The one-dimensional soft-Coulomb model of [He–H–He–H]³⁺

Three electrons on a continuous line repel by w(r) = 1/√(r² + 0.5625), in atomic units. Fixed nuclei of charges 2, 1, 2 and 1 at x = −2.25, −0.75, 0.75 and 2.25 attract each with v(x) = −2/√((x + 2.25)² + 0.5625) − 1/√((x + 0.75)² + 0.5625) − 2/√((x − 0.75)² + 0.5625) − 1/√((x − 2.25)² + 0.5625). E is the lowest doublet. Nuclear repulsion is not included.

Bounds, including those on v, orbital energies and Onsager's cost, are rounded outwards (lower ones down, upper ones up). Gaps and the percentage recovered come from the printed numbers.

Cutting the line at ±7 with Neumann conditions can only lower E, and v ≥ −0.940 outside. With one, two or three electrons out there, their repulsion dropped and the rest bounded as below, the energy is at least −7.254 − 0.940 = −8.194, −3.989 − 2 × 0.940 = −5.869 or −3 × 0.940 = −2.820. So a lower bound for |x| < 7 holds on the whole line, up to −8.194.

At the nuclei, v(−2.25) = −8/3 − 1/√2.8125 − 2/√9.5625 − 1/√20.8125 = −4.129, v(−0.75) = −2/√2.8125 − 4/3 − 2/√2.8125 − 1/√9.5625 = −4.042, v(0.75) = −2/√9.5625 − 1/√2.8125 − 8/3 − 1/√2.8125 = −4.506 and v(2.25) = −2/√20.8125 − 1/√9.5625 − 2/√2.8125 − 4/3 = −3.288. Inside the cuts, orbitals 1 to 4 have energies of at least −3.989, −3.543, −2.895, −2.295. Dropping w gives E ≥ −2 × 3.989 − 3.543 = −11.521.

Onsager: w is positive definite, so the three electrons with countercharges 0.8, 0.8, 1 and 0.4 at −2.25, −0.75, 0.75 and 2.25 have energy ≥ 0, self-terms included. In place of their repulsion, v becomes −1.2/√((x + 2.25)² + 0.5625) − 0.2/√((x + 0.75)² + 0.5625) − 1/√((x − 0.75)² + 0.5625) − 0.6/√((x − 2.25)² + 0.5625), at a cost of ½(3 + 0.8² + 0.8² + 1² + 0.4²)w(0) + 1.84w(1.5) + 1.12w(3) + 0.32w(4.5) ≤ 5.157. The new levels inside the cuts give E ≥ −2 × 1.857 − 1.609 − 5.157 = −10.480, recovering 58% of w's effect (about 1.81).

A preliminary trial state gives E ≤ −9.7. Bazley's inequality w ≥ P[P(w + c)⁻¹P]⁻¹P − c holds for any projection P and shift c > 0. If P keeps the orbital products with energy under the cutoff −9.7 + 3c, all others stay at or above −9.7, and a finite matrix gives the bound. Projected singly, the pairs in the orbitals (1,1,2), even or odd under exchange, would trade means for harmonic means:
pair | number | ⟨w⟩ | 1/⟨1/(w + 0.3)⟩ − 0.3
(1,1) even | 1 | 0.836 | 0.735
(1,2) odd | 1.5 | 0.649 − 0.183 ≈ 0.466 | 0.428
(1,2) even | 0.5 | 0.649 + 0.183 ≈ 0.832 | 0.724
First order is about −11.521 + 0.836 + 1.5 × 0.466 + 0.5 × 0.832 ≈ −9.570. The cutoff −8.8 keeps 23 doublets and gives −9.724. The best trial state's main configurations in the first eight orbitals have these uncertified weights.
orbitals | energy | in that matrix's lowest state | in the best trial state
(1,1,2) | −2 × 3.989 − 3.543 = −11.521 | 0.8985 | 0.8916
(1,2,3) | −3.989 − 3.543 − 2.895 = −10.427 | 0.0578 | 0.0607
(1,1,4) | −2 × 3.989 − 2.295 = −10.273 | 0.0232 | 0.0250
(1,1,3) | −2 × 3.989 − 2.895 = −10.873 | 0.0123 | 0.0116
(2,3,3) | −3.543 − 2 × 2.895 = −9.333 | 0.0020 | 0.0026
(1,2,4) | −3.989 − 3.543 − 2.295 = −9.827 | 0.0017 | 0.0020
(1,2,2) | −3.989 − 2 × 3.543 = −11.075 | 0.0016 | 0.0011
all others | – | 0.0029 | 0.0054

Rayleigh–Ritz with walls at ±7 gives upper bounds, and gaps are relative to w's effect, 1.81.
c | cutoff | Neumann states | lower | upper | gap | time
0.3 | −8.8 | 23 | −9.724 | −9.703 | 1.2% | 30 ms
0.7 | −7.6 | 59 | −9.7141 | −9.7069 | 0.40% | 40 ms
1.5 | −5.2 | 220 | −9.7104 | −9.7087 | 0.094% | 60 ms
3 | −0.7 | 880 | −9.70934 | −9.70911 | 0.013% | 0.39 s
With fewer states, Neumann cuts at ±3 give −9.960 inside but only −10.389 outside, and walls there give −9.429. Neumann cuts at ±5 give −9.711 inside and −8.670 outside, and walls there give −9.708. Altogether −9.70934 ≤ E ≤ −9.70911.

Moving the four nuclei gives:
spacings | nuclear repulsion | that plus E
0.5, 0.5, 0.5 | 6w(0.5) + 5w(1) + 2w(1.5) = 11.8490 | [−1.32771, −1.32690]
1, 1, 1 | 6w(1) + 5w(2) + 2w(3) = 7.7876 | [−3.44317, −3.44278]
1.5, 1.5, 1.5 | 6w(1.5) + 5w(3) + 2w(4.5) = 5.6330102 | [−4.07633, −4.07609]
2, 2, 2 | 6w(2) + 5w(4) + 2w(6) = 4.3683 | [−4.27129, −4.27071]
3, 3, 3 | 6w(3) + 5w(6) + 2w(9) = 2.9886 | [−4.3579, −4.3548]
The total falls at each step outwards.